Extended Bose–Hubbard model on the striped square lattice at filling 1

Each site of the infinite striped square lattice (rows of A sites alternate with rows of B sites) holds any number of bosons, n = b†b. An A site (1/2 of all) has 2 AA bonds and 2 AB bonds, and a B site has 2 AB bonds and 2 BB bonds.
H = −Σ_AA K_ij − ½ Σ_AB K_ij − 2 Σ_BB K_ij + 3 Σ_AA n_i n_j + (3/2) Σ_AB n_i n_j + 6 Σ_BB n_i n_j + Σ u_i, with K_ij = b_i†b_j + h.c. and u = 10n(n − 1), to which B sites add 12n.
Bound e, the lowest energy per site at mean density ⟨n⟩ = 1.

Bounds and percentage ranges are rounded outwards (lower ends down, upper ends up). Gaps and other percentages come from the printed numbers.

Anderson's bound writes H as a sum of overlapping cluster Hamiltonians h, each at least its lowest level. A chemical potential handles the density: replacing u by v = u − 24.2n shifts e by −24.2. Each h conserves N = Σ n, so small N can be diagonalized (levels at or near the minimum are rounded down, to certified floors). For the tail of large N, h is bounded by a sum of one-site floors, since ±K_ij ≤ n_i + n_j, and n_i n_j ≥ 0.
An AA bond has h = −K₁₂ + 3n₁n₂ + (1/3)(v₁ + v₂). On |1, 1⟩, |2, 0⟩ (symmetrized) it is [−197/15, −2; −2, −142/15]. For N = 0…6 the lowest levels are 0, −9.067, −14.0132, −13.844, −9.084, 0.598, 15.016. For whole n the floor is (10/3)n² − 12.4n ≥ 10n − 37.2 on each end, so h ≥ 10N − 74.4, which is at least −4.4 from N = 7 on.
An AB bond, from A to B, has h = −½K₁₂ + (3/2)n₁n₂ + (1/6)v₁ + 0.1v₂. On |0, 2⟩, |1, 1⟩, |2, 0⟩ it is [−0.44, −½√2, 0; −½√2, −563/150, −½√2; 0, −½√2, −71/15]. For N = 0…4 the lowest levels are 0, −4.12, −5.1278, −3.833, −0.597. For whole n the floor is (5/3)n² − 6.2n ≥ 2.2n − 10.2 on A and n² − 2.72n ≥ 2.2n − 5.84 on B, so h ≥ 2.2N − 16.04, which is at least −5.04 from N = 5 on.
A BB bond has h = −2K₁₂ + 6n₁n₂ + 0.4(v₁ + v₂). On |1, 1⟩, |2, 0⟩ (symmetrized) it is [−3.76, −4; −4, −1.76]. For N = 0…4 the lowest levels are 0, −6.88, −6.8832, 0.068, 13.985. For whole n the floor is 4n² − 10.88n ≥ 9n − 23.76 on each end, so h ≥ 9N − 47.52, which is at least −2.52 from N = 5 on.
So e ≥ 24.2 + 1/2 × (−14.0132) − 5.1278 + 1/2 × (−6.8832) ≥ 8.624.

For the star of bonds around an A site, let h be 0.61u − 14.1n at the centre, plus the mean of 0.3u − 8.6n − K + 3n n_centre over its 2 AA neighbours, plus the mean of 0.05u − 1.6n − 0.45K + 0.78n n_centre over its 2 AB neighbours. For N = 0…9 the lowest levels are 0, −14.158, −17.64, −20.228, −20.903, −21.033, −21.0351, −20.778, −20.356, −19.777, and none is below −18.945 from there to N = 21. For whole n the floor is 6.1n² − 21.65n ≥ 2n − 22.9 on the centre, 1.5n² − 6.3n ≥ 2n − 11.4 on each of 2 tips and 0.25n² − 0.975n ≥ 2n − 8.85 on each of 2 tips, so h ≥ 2N − 63.4, which is at least −19.4 from N = 22 on.
For the star of bonds around a B site, let h be 0.65u − 16n at the centre, plus the mean of 0.09u − 3n − 0.55K + 2.22n n_centre over its 2 AB neighbours, plus the mean of 0.3u − 8.1n − 2K + 6n n_centre over its 2 BB neighbours. For N = 0…8 the lowest levels are 0, −8.539, −9.252, −9.77, −10.161, −10.2165, −10.209, −9.968, −9.378, and none is below −8.653 from there to N = 17. For whole n the floor is 6.5n² − 17.25n ≥ 2.8n − 14.1 on the centre, 0.45n² − 2.225n ≥ 2.8n − 13.95 on each of 2 tips and 1.5n² − 4.75n ≥ 2.8n − 9.15 on each of 2 tips, so h ≥ 2.8N − 60.3, which is at least −9.9 from N = 18 on.
The stars add up to H with u replaced by u − 25.7n, so e ≥ 25.7 + 1/2 × (−21.0351) + 1/2 × (−10.2165) ≥ 10.074.

Trial states bound e from above. The best Gutzwiller product of one-site states that was found has probabilities P(0), P(1), … ≈ 0.010, 0.720, 0.265, 0.005, <0.001, … with |⟨b⟩| = 0.76 on A, and 0.300, 0.665, 0.035, <0.001, … with |⟨b⟩| = 0.67 on B. From its unrounded amplitudes, on-site energy 7.565, neighbours' interaction 5.417 and hopping −1.988 give e ≤ 10.994. Products of clusters of 2 sites, holding 1/2 of the AA bonds and 1/2 of the BB bonds, give 10.763. Those of 4 sites, holding 3/4 of the AA bonds and 3/4 of the BB bonds, give 10.638.

In the table, a cluster's bonds first have equal weights within a class, each with its share of its ends. Then each u, n, K_ij and n_i n_j gets its own weight. The chemical potential is optimized for every entry. Sectors up to the listed N are certified one by one, on symmetric states, which hold the lowest level by Perron–Frobenius. Gaps from the reweighted bounds to 10.638 are relative to T = 2.17, the size of the hopping energy in the cluster product.
clusters | sites | N ≤ | states in the largest sector | e ≥ (equal) | e ≥ (reweighted) | gap | seconds
bonds | 2, 2, 2 | 24 | 25 | 8.624 | 8.855 | 82% | 0.3
4-rings | 4 | 14 | 344 | 9.588 | 9.588 | 48% | 0.2
stars | 5, 5 | 22 | 4368 | 9.772 | 10.085 | 25% | 6
two 4-rings on one bond | 6, 6, 6 | 21 | 33176 | 9.827 | 10.075 | 26% | 26

Once averaged over the lattice's symmetries, a state has the same ⟨n⟩, ⟨u⟩ and ⟨K⟩ throughout each class, and reweighting exploits that. The optimum of the equally weighted stars has these uncertified averages:
part | averages | its best share of the class's u or K
α: 1 A site of degree 4 | ⟨n⟩ = 1.45, ⟨u⟩ = 9.42 | 0.60
β: 2 A sites of degree 1 | ⟨n⟩ = 1.17, ⟨u⟩ = 3.82 | 0.30
γ: 2 B sites of degree 1 | ⟨n⟩ = 0.11, ⟨u⟩ = 1.30 | 0.05
2 AA bonds α–β | ⟨K⟩ = 1.66 | 1.00
2 AB bonds α–γ | ⟨K⟩ = 0.69 | 0.45
δ: 1 B site of degree 4 | ⟨n⟩ = 0.39, ⟨u⟩ = 5.20 | 0.65
ε: 2 A sites of degree 1 | ⟨n⟩ = 1.90, ⟨u⟩ = 18.19 | 0.10
ζ: 2 B sites of degree 1 | ⟨n⟩ = 0.90, ⟨u⟩ = 11.77 | 0.30
2 AB bonds δ–ε | ⟨K⟩ = 0.88 | 0.55
2 BB bonds δ–ζ | ⟨K⟩ = 0.98 | 1.00
After reweighting, ⟨u⟩ = 6.28 on A sites, ⟨u⟩ = 9.40 on B sites, ⟨K⟩ = 1.66 on AA bonds, ⟨K⟩ = 1.07 on AB bonds and ⟨K⟩ = 1.18 on BB bonds. Leaving the weights of n, of u or of the bonds unoptimized gives 10.044, 10.047 or 10.080. With all weights free, also making equivalent sites agree on every P(n) up to n = 4 adds nothing visible. Thus 10.085 ≤ e ≤ 10.638, and the Gutzwiller bound is too high by 16% to 42% of T.

With the hopping scaled by s, using reweighted 4-rings:
s | e ≥ | Gutzwiller e ≤ | its largest |⟨b⟩|
1/4 | 11.450 | 11.751 | <0.01
1/2 | 10.901 | 11.750 | 0.33
3/4 | 10.271 | 11.449 | 0.73
5/4 | 8.866 | 10.463 | 0.81
3/2 | 8.113 | 9.877 | 0.85
2 | 6.537 | 8.580 | 0.91
As e is concave in s, the true hopping energy at s = 1 is at least (6.537 − 10.638)/1 = −4.101 and at most (10.638 − 11.45)/0.75 < −1.082.